Envelope bounds from Coulomb and oscillator tangents

(a) A particle in three dimensions has H = −∇² + V with V = −2/√r − 2/√(r² + 4) (ħ²/2m = 1). E(n, ℓ) is the level with n radial nodes and angular momentum ℓ. Enclose E(0, 1), E(1, 2) and E(1, 5).
(b) As in (a), with V = −2/√r − 4/√(r² + 4).
(c) As in (a), with V = −2/√r − 8/√(r² + 4).

Bounds are rounded outwards (lower ones down, upper ones up). Percentage gaps come from the rounded numbers as printed.

(a) Here V′ = 1/r^(3/2) + 2r/(r² + 4)^(3/2), and
  (r²V′)′ = 1/(2√r) + 24r²/(r² + 4)^(5/2) ≥ 0
  (V′/r)′ = −5/(2r^(7/2)) − 6r/(r² + 4)^(5/2) ≤ 0
So V is convex in −1/r and concave in r². It lies above each tangent A − Z/r, with levels A − Z²/(2n + 2ℓ + 2)², and below each tangent B + ω²r², with levels B + ω(4n + 2ℓ + 3).

E(0, 1). The best Coulomb contact solves r³V′ = 8, near r = 2.86. At r = 25/9, Z = r²V′ = 5/3 + 31250√949/900601 and A = V + rV′ = −3/5 − 5832√949/900601, so E ≥ −3/5 − 5832√949/900601 − (5/12 + 15625√949/1801202)² > −1.268. For the oscillator r³V′ = 25/2 near 3.77. At r = 4, ω² = V′/(2r) = 1/64 + √5/200 and B = V − rV′/2 = −5/4 − 7√5/25, so E ≤ −5/4 − 7√5/25 + 5√(1/64 + √5/200) < −1.057.

E(1, 2). The best Coulomb contact solves r³V′ = 32, near r = 7.17. At r = 64/9, Z = r²V′ = 8/3 + 65536√1105/1221025 and A = V + rV′ = −3/8 − 729√1105/1221025, so E ≥ −3/8 − 729√1105/1221025 − (1/3 + 8192√1105/1221025)² > −0.705. For the oscillator r³V′ = 121/2 near 11.4. At r = 49/4, ω² = V′/(2r) = 16/16807 + 64√2465/6076225 and B = V − rV′/2 = −5/7 − 29324√2465/6076225, so E ≤ −5/7 − 29324√2465/6076225 + 11√(16/16807 + 64√2465/6076225) < −0.531.

E(1, 5). The best Coulomb contact solves r³V′ = 98, near r = 16.3. At r = 16, Z = r²V′ = 4 + 1024√65/4225 and A = V + rV′ = −1/4 − √65/4225, so E ≥ −1/4 − √65/4225 − (2/7 + 512√65/29575)² > −0.433. For the oscillator r³V′ = 289/2 near 21.8. At r = 25, ω² = V′/(2r) = 1/6250 + √629/395641 and B = V − rV′/2 = −1/2 − 1883√629/395641, so E ≤ −1/2 − 1883√629/395641 + 17√(1/6250 + √629/395641) < −0.365.

The bounds, and their gap as a share of the state's kinetic energy, are
level | lower | upper | numerical (uncertified) | kinetic energy (uncertified) | gap
E(0, 1) | −1.268 | −1.057 | −1.1962 | 0.455 | 46%
E(1, 2) | −0.705 | −0.531 | −0.6583 | 0.279 | 62%
E(1, 5) | −0.433 | −0.365 | −0.4197 | 0.177 | 38%

(b) Here V′ = 1/r^(3/2) + 4r/(r² + 4)^(3/2), and
  (r²V′)′ = 1/(2√r) + 48r²/(r² + 4)^(5/2) ≥ 0
  (V′/r)′ = −5/(2r^(7/2)) − 12r/(r² + 4)^(5/2) ≤ 0
So V is convex in −1/r and concave in r².

E(0, 1). The best Coulomb contact solves r³V′ = 8, near r = 2.39. At r = 9/4, Z = r²V′ = 3/2 + 2916√145/21025 and A = V + rV′ = −2/3 − 1024√145/21025, so E ≥ −2/3 − 1024√145/21025 − (3/8 + 729√145/21025)² > −1.882. For the oscillator r³V′ = 25/2 near 3.06. At r = 25/9, ω² = V′/(2r) = 243/6250 + 1458√949/900601 and B = V − rV′/2 = −3/2 − 45414√949/900601, so E ≤ −3/2 − 45414√949/900601 + 5√(243/6250 + 1458√949/900601) < −1.563.

E(1, 2). The best Coulomb contact solves r³V′ = 32, near r = 5.60. At r = 25/4, Z = r²V′ = 5/2 + 62500√689/474721 and A = V + rV′ = −2/5 − 1024√689/474721, so E ≥ −2/5 − 1024√689/474721 − (5/16 + 15625√689/949442)² > −1.011. For the oscillator r³V′ = 121/2 near 9.00. At r = 9, ω² = V′/(2r) = 1/486 + 2√85/7225 and B = V − rV′/2 = −5/6 − 502√85/7225, so E ≤ −5/6 − 502√85/7225 + 11√(1/486 + 2√85/7225) < −0.727.

E(1, 5). The best Coulomb contact solves r³V′ = 98, near r = 13.1. At r = 49/4, Z = r²V′ = 7/2 + 470596√2465/6076225 and A = V + rV′ = −2/7 − 1024√2465/6076225, so E ≥ −2/7 − 1024√2465/6076225 − (1/4 + 33614√2465/6076225)² > −0.570. For the oscillator r³V′ = 289/2 near 17.8. At r = 16, ω² = V′/(2r) = 1/2048 + √65/16900 and B = V − rV′/2 = −5/8 − 194√65/4225, so E ≤ −5/8 − 194√65/4225 + 17√(1/2048 + √65/16900) < −0.467.

The bounds, and their gap as a share of the state's kinetic energy, are
level | lower | upper | numerical (uncertified) | kinetic energy (uncertified) | gap
E(0, 1) | −1.882 | −1.563 | −1.7533 | 0.658 | 48%
E(1, 2) | −1.011 | −0.727 | −0.9264 | 0.438 | 65%
E(1, 5) | −0.570 | −0.467 | −0.5521 | 0.274 | 38%

(c) Here V′ = 1/r^(3/2) + 8r/(r² + 4)^(3/2), and
  (r²V′)′ = 1/(2√r) + 96r²/(r² + 4)^(5/2) ≥ 0
  (V′/r)′ = −5/(2r^(7/2)) − 24r/(r² + 4)^(5/2) ≤ 0
So V is convex in −1/r and concave in r².

E(0, 1). The best Coulomb contact solves r³V′ = 8, near r = 1.95. At r = 49/25, Z = r²V′ = 7/5 + 941192√29/1847677 and A = V + rV′ = −5/7 − 500000√29/1847677, so E ≥ −5/7 − 500000√29/1847677 − (7/20 + 235298√29/1847677)² > −3.245. For the oscillator r³V′ = 25/2 near 2.41. At r = 9/4, ω² = V′/(2r) = 16/243 + 256√145/21025 and B = V − rV′/2 = −5/3 − 5936√145/21025, so E ≤ −5/3 − 5936√145/21025 + 5√(16/243 + 256√145/21025) < −2.761.

E(1, 2). The best Coulomb contact solves r³V′ = 32, near r = 4.09. At r = 4, Z = r²V′ = 2 + 64√5/25 and A = V + rV′ = −1/2 − 4√5/25, so E ≥ −1/2 − 4√5/25 − (1/4 + 8√5/25)² > −1.791. For the oscillator r³V′ = 121/2 near 6.38. At r = 25/4, ω² = V′/(2r) = 16/3125 + 256√689/474721 and B = V − rV′/2 = −1 − 32048√689/474721, so E ≤ −1 − 32048√689/474721 + 11√(16/3125 + 256√689/474721) < −1.244.

E(1, 5). The best Coulomb contact solves r³V′ = 98, near r = 9.31. At r = 9, Z = r²V′ = 3 + 5832√85/7225 and A = V + rV′ = −1/3 − 32√85/7225, so E ≥ −1/3 − 32√85/7225 − (3/14 + 2916√85/50575)² > −0.931. For the oscillator r³V′ = 289/2 near 12.8. At r = 49/4, ω² = V′/(2r) = 16/16807 + 256√2465/6076225 and B = V − rV′/2 = −5/7 − 117296√2465/6076225, so E ≤ −5/7 − 117296√2465/6076225 + 17√(16/16807 + 256√2465/6076225) < −0.734.

The bounds, and their gap as a share of the state's kinetic energy, are
level | lower | upper | numerical (uncertified) | kinetic energy (uncertified) | gap
E(0, 1) | −3.245 | −2.761 | −3.0111 | 1.02 | 47%
E(1, 2) | −1.791 | −1.244 | −1.5965 | 0.799 | 68%
E(1, 5) | −0.931 | −0.734 | −0.8992 | 0.530 | 37%